Ground-state energy of soft matter in 4 dimensions with the dome-shaped repulsion max(0, 1 − (r/1.4)²)²

Identical classical particles lie in 4 dimensions at mean density 1, with the pair energy v(r) = max(0, 1 − (r/1.4)²)². They may coincide. Bound e₀, the infimum of the energy per particle e over all periodic configurations, with any cell and any number of particles in it.

Bounds are rounded outwards (lower ones down, upper ones up) after allowing for numerical error, which can move even a round value. Unless stated otherwise, gaps come from the printed bounds, and shares of the gap are rounded so that they add up.

Poisson summation gives, for any smooth and rapidly falling radial h,
e = [ĥ(0) − h(0)]/2 + ½ Σ n (v − h)(r) + ½ Σ m ĥ(k),
where n is the mean number of partners at distance r, m ≥ 0 is the Bragg intensity at |k| > 0 (1 for each reciprocal vector of a lattice), and transforms use exp(−2πik·x). The first term is Cohn and Kumar's bound if h ≤ v and ĥ ≥ 0. Numerically v̂(0) = 3.160, and v̂ dips to −0.050 at k = 1.00, so h = v isn't allowed. The D₄ crystal has its first Bragg shell at 1.189, and putting that at the dip would take (1.189/1.00)⁴ = 2.0 particles per site.

The best trial crystal from a wider scan, and four of its rivals, with each pair on a site costing v(0) = 1. Both v and e use the unrounded r, and e covers all shells, with the tail bounded.
crystal | per site | first three r (n) on other sites | v(r) | e, at most
D₄ | 2 | 1.414 (48), 2 (48), 2.449 (192) | 0, 0, 0 | 0.5001
A₄ | 2 | 1.375 (40), 1.945 (60), 2.382 (120) | 0.00122, 0, 0 | 0.525
A₄* | 2 | 1.301 (20), 1.593 (40), 2.057 (40) | 0.0187, 0, 0 | 0.688
A₄* | 1 | 1.094 (10), 1.34 (20), 1.729 (20) | 0.152, 0.00714, 0 | 0.831
D₄ | 1 | 1.189 (24), 1.682 (24), 2.06 (96) | 0.0775, 0, 0 | 0.931
Thick alternating slabs of two crystals do better: D₄ with 2 per site (volume 0.91 per particle, e ≤ 0.5170) and D₄ with 1 per site (volume 1.59 per particle, e ≤ 0.0976). The lever rule gives them 59/68 and 9/68 of the particles, so e₀ ≤ 0.4615.

A certificate of degree 3. With x = 0.8πr² and y = πk²/0.8, the transform takes x, x², x³ times e⁻ˣ to 2 − y, 6 − 6y + y², 24 − 36y + 12y² − y³ times 0.8^(−2) e⁻ʸ. So
h = (0.999 + 0.0857x + 0.164x² − 0.0463x³) e⁻ˣ has
ĥ = 0.8^(−2) (1.0432 + 0.5971y − 0.3916y² + 0.0463y³) e⁻ʸ.
Interval arithmetic proves h ≤ v and ĥ ≥ 0. It's nearly tight at r = 0 (v = 1.000, h = 0.9990), r = 1.38 (v = 0.0008047, h = 0.0007471) and k = 1.1 (ĥ = 8.1×10⁻⁵). With ĥ(0) = 1.6300 it gives e₀ ≥ 0.31.

Higher degrees, verified in the same way, with the best of five widths. Gaps are relative to the upper bound. The shells (uncertified) are the first with a weight over 0.001 in the relaxed optimum, the cheapest n, m ≥ 0 that obey Poisson's formula to that degree. No configuration need have them.
degree | x/πr² | r (n) | k (m) | lower bound | gap | seconds (for that width)
3 | 0.8 | 0 (0.58), 1.375 (48) | 1.095 (30.4) | 0.317 | 31% | 0.04
7 | 0.8 | 0 (0.67), 1.372 (44.9), 2.205 (170) | 1.061 (26.9), 1.706 (101) | 0.3710 | 20% | 0.05
15 | 0.8 | 0 (0.68), 1.371 (44.5), 2.156 (130) | 1.057 (26.4), 1.662 (77.1) | 0.3782 | 18% | 0.08
27 | 0.8 | 0 (0.68), 1.371 (44.4), 2.153 (127) | 1.057 (26.4), 1.66 (75.8) | 0.3785 | 18% | 0.1
41 | 1.5 | 0 (0.68), 1.371 (44.4), 2.153 (127) | 1.057 (26.4), 1.66 (75.7) | 0.3785 | 18% | 0.4
So 0.3785 ≤ e₀ ≤ 0.4615.

The gap, from unrounded values, shell by shell in the best trial state (within a slab, m is multiplied by its density):
crystal, per site | shell | n or m | share of gap
D₄, 2 | r = 0 | 1 | under 0.1%
D₄, 2 | r = 1.381 | 48 | 4.0%
D₄, 2 | k = 1.024 | 26.4 | 9.1%
D₄, 2 | k = 1.448 | 26.4 | 20.3%
D₄, 1 | r = 1.335 | 24 | 3.4%
D₄, 1 | r = 1.889 | 24 | 2.4%
D₄, 1 | k = 1.059 | 15.1 | under 0.1%
D₄, 1 | k = 1.498 | 15.1 | 0.9%
The density difference between the slabs, which is intensity near k = 0, supplies 38.9%. Farther shells supply 21.0%.

The last h also proves e₀ ≥ 0.8785ρ − 0.5 at every density ρ. If no two particles are closer than r₀, h ≤ v is only needed beyond it, and degree 41 gives e ≥ 0.3937 for r₀ = 0.2, e ≥ 0.4141 for r₀ = 0.3 and e ≥ 0.4837 for r₀ = 0.5. So no configuration that keeps all particles 0.5 apart can reach e₀.